Building a superpotential for the Lennard-Jones (10,6) potential in four dimensions, one function at a time

In the continuum in four dimensions, H = −∇² + V(r) (ħ = 1, mass ½), with V(r) = 150(3/(2r¹⁰) − 5/(2r⁶)). Bound the lowest level E with ℓ = 0 and with ℓ = 2 by factorizing H. Errors are relative to the binding energy.

Bounds are rounded outwards (lower ones down, upper ones up). Errors come from the printed numbers, unless stated otherwise.

For ℓ = 0 and any φ(r), let A = d/dr − 3/(2r) + φ. On reduced radial functions H = A†A + L, where L = V + φ′ + 3φ/r − φ², so E ≥ inf L (Barta), as A†A ≥ 0. If the solution of Au = 0 has a finite norm and energy, it gives the upper bound ⟨L⟩. Maximizing inf L is a convex problem. Of 30 candidate terms, each step adds the one that does best and can be rounded and proved in interval arithmetic, with near ties going to the shorter formula. A few of the others, picked by rank, are compared with it, using unrounded and uncertified optima. The tables give each step's bounds, L at a few radii, and the time to round and prove the lower bound. Errors are measured from the middle of the node count's interval.

1. Alone, r e^(−4r²) leaves an error of 61%. Using r/√(25 + r²) instead would make it about the same, and using r/(25 + r²) instead would make it about the same. With φ = −114r e^(−4r²), L = 225/r¹⁰ − 375/r⁶ − 456e^(−4r²) + 912r²e^(−4r²) − 12996r²e^(−8r²) ≥ −146.1, tightest at r ≈ 1.0.
2. Adding r e^(−0.5r) removes 96% of the error. That gain would be about as large with r/√(0.25 + r²), 99.5% with e^(−0.2r) and 56% with 1/r⁵. With φ = −472r e^(−4r²) + 11.94r e^(−0.5r), L = 225/r¹⁰ − 375/r⁶ + 47.76e^(−0.5r) − 5.97r e^(−0.5r) − 142.5636r²e^(−r) − 1888e^(−4r²) + 3776r²e^(−4r²) + 11271.36r²e^(−r(0.5 + 4r)) − 222784r²e^(−8r²) ≥ −93, tightest at r ≈ 0.96 and 1.2.
3. Adding 1/r⁵ removes 17% of the error. That gain would be 11% as large with r/(4 + r²), 7.6% with 1/√r and 5.2% with 1/r³. With φ = −300r e^(−4r²) + 13.7r e^(−0.5r) − 4.15/r⁵, L = 207.7775/r¹⁰ − 366.7/r⁶ + 113.71e^(−0.5r)/r⁴ + 54.8e^(−0.5r) − 6.85r e^(−0.5r) − 187.69r²e^(−r) − 2490e^(−4r²)/r⁴ − 1200e^(−4r²) + 2400r²e^(−4r²) + 8220r²e^(−r(0.5 + 4r)) − 90000r²e^(−8r²) ≥ −92.6, tightest at r ≈ 0.98 and 1.2.
4. Adding e^(−2r) removes 99% of the error. That gain would be 98% as large with 1/r. With φ = 6.6r e^(−4r²) + 12.936r e^(−0.5r) − 14.8895/r⁵ + 38.971e^(−2r), φ′ = 6.6(1 − 8r²)e^(−4r²) + 6.468(2 − r)e^(−0.5r) + 74.4475/r⁶ − 77.942e^(−2r) and L ≥ −90.6871, tightest at r ≈ 0.98 and 1.2.
5. Adding r e^(−0.25r²) removes 96% of the error. That gain would be 98% as large with r/√(25 + r²). With φ = 4.26r e^(−4r²) + 14.51r e^(−0.5r) − 14.8598/r⁵ + 39.4184e^(−2r) − 1.28627r e^(−0.25r²), φ′ = 4.26(1 − 8r²)e^(−4r²) + 7.255(2 − r)e^(−0.5r) + 74.299/r⁶ − 78.8368e^(−2r) + 0.643135(r² − 2)e^(−0.25r²) and L ≥ −90.67757, tightest at r ≈ 0.91, 1.1 and 1.3.

A validated node count gives −90.677204 < E < −90.677203.
step | lower | error | upper | error | L(0.9) | L(0.98) | L(1) | L(1.1) | L(1.2) | time
1 | −146.1 | 61% | u ∉ L² | – | −65.4 | −144.7 | −146.0 | −120.8 | −86.7 | 30 ms
2 | −93 | 2.6% | u ∉ L² | – | −83.2 | −92.6 | −92.0 | −92.0 | −92.7 | 60 ms
3 | −92.6 | 2.1% | u ∉ L² | – | −79.4 | −92.6 | −92.4 | −91.8 | −92.5 | 0.1 s
4 | −90.6871 | 0.011% | u ∉ L² | – | −90.6691 | −90.6867 | −90.6863 | −90.6843 | −90.6855 | 0.2 s
5 | −90.67757 | 0.00040% | u ∉ L² | – | −90.67737 | −90.67728 | −90.67737 | −90.67750 | −90.67745 | 0.3 s

Refitting without one term multiplies the final unrounded error by 43 (r e^(−4r²)), 330 (r e^(−0.5r)), 6100 (1/r⁵), 4400 (e^(−2r)) and 28 (r e^(−0.25r²)). At step 5 the dual optimum (uncertified), the lowest-energy distribution that these terms can't rule out, puts probabilities 0.1350, 0.6582 and 0.2068 at r ≈ 0.9124, 1.062 and 1.274. Its ⟨r⟩ ≈ 1.09 and ⟨V⟩ ≈ −117 compare with the true 1.09 and −117.

For ℓ = 2, L = V + φ′ + 7φ/r − φ².

1. Alone, r/(25 + r²) leaves an error of 61%. Using r e^(−0.04r²) instead would make it about the same, and using r/√(4 + r²) instead would make it about the same. With φ = 101r/(25 + r²), L = 225/r¹⁰ − 375/r⁶ + 808/(25 + r²) − 10403r²/(25 + r²)² ≥ −134.4, tightest at r ≈ 1.0.
2. Adding r e^(−4r²) removes 37% of the error. That gain would be 65% as large with e^(−5r). With φ = 114r/(25 + r²) − 218r e^(−4r²), L = 225/r¹⁰ − 375/r⁶ + 912/(25 + r²) − 13224r²/(25 + r²)² − 1744e^(−4r²) + 1744r²e^(−4r²) + 49704r²e^(−4r²)/(25 + r²) − 47524r²e^(−8r²) ≥ −115.6, tightest at r ≈ 0.99 and 5.4.
3. Adding a constant removes 93% of the error. That gain would be about as large with e^(−0.2r). The term r/(25 + r²) drops out. With φ = −480r e^(−4r²) + 9.26, L = 225/r¹⁰ − 375/r⁶ + 64.82/r − 85.7476 − 3840e^(−4r²) + 8889.6r e^(−4r²) + 3840r²e^(−4r²) − 230400r²e^(−8r²) ≥ −86, tightest at r ≈ 0.96, 1.2 and ∞.

A validated node count gives −83.72 < E < −83.71.
step | lower | error | upper | error | L(0.9) | L(0.98) | L(1) | L(1.1) | L(1.2) | time
1 | −134.4 | 61% | ∞ | – | −41.7 | −131.7 | −134.3 | −112.4 | −80.1 | 20 ms
2 | −115.6 | 38% | ∞ | – | −52.0 | −114.7 | −115.4 | −96.0 | −71.7 | 60 ms
3 | −86 | 2.7% | ∞ | – | −75.5 | −85.8 | −85.4 | −85.5 | −85.3 | 50 ms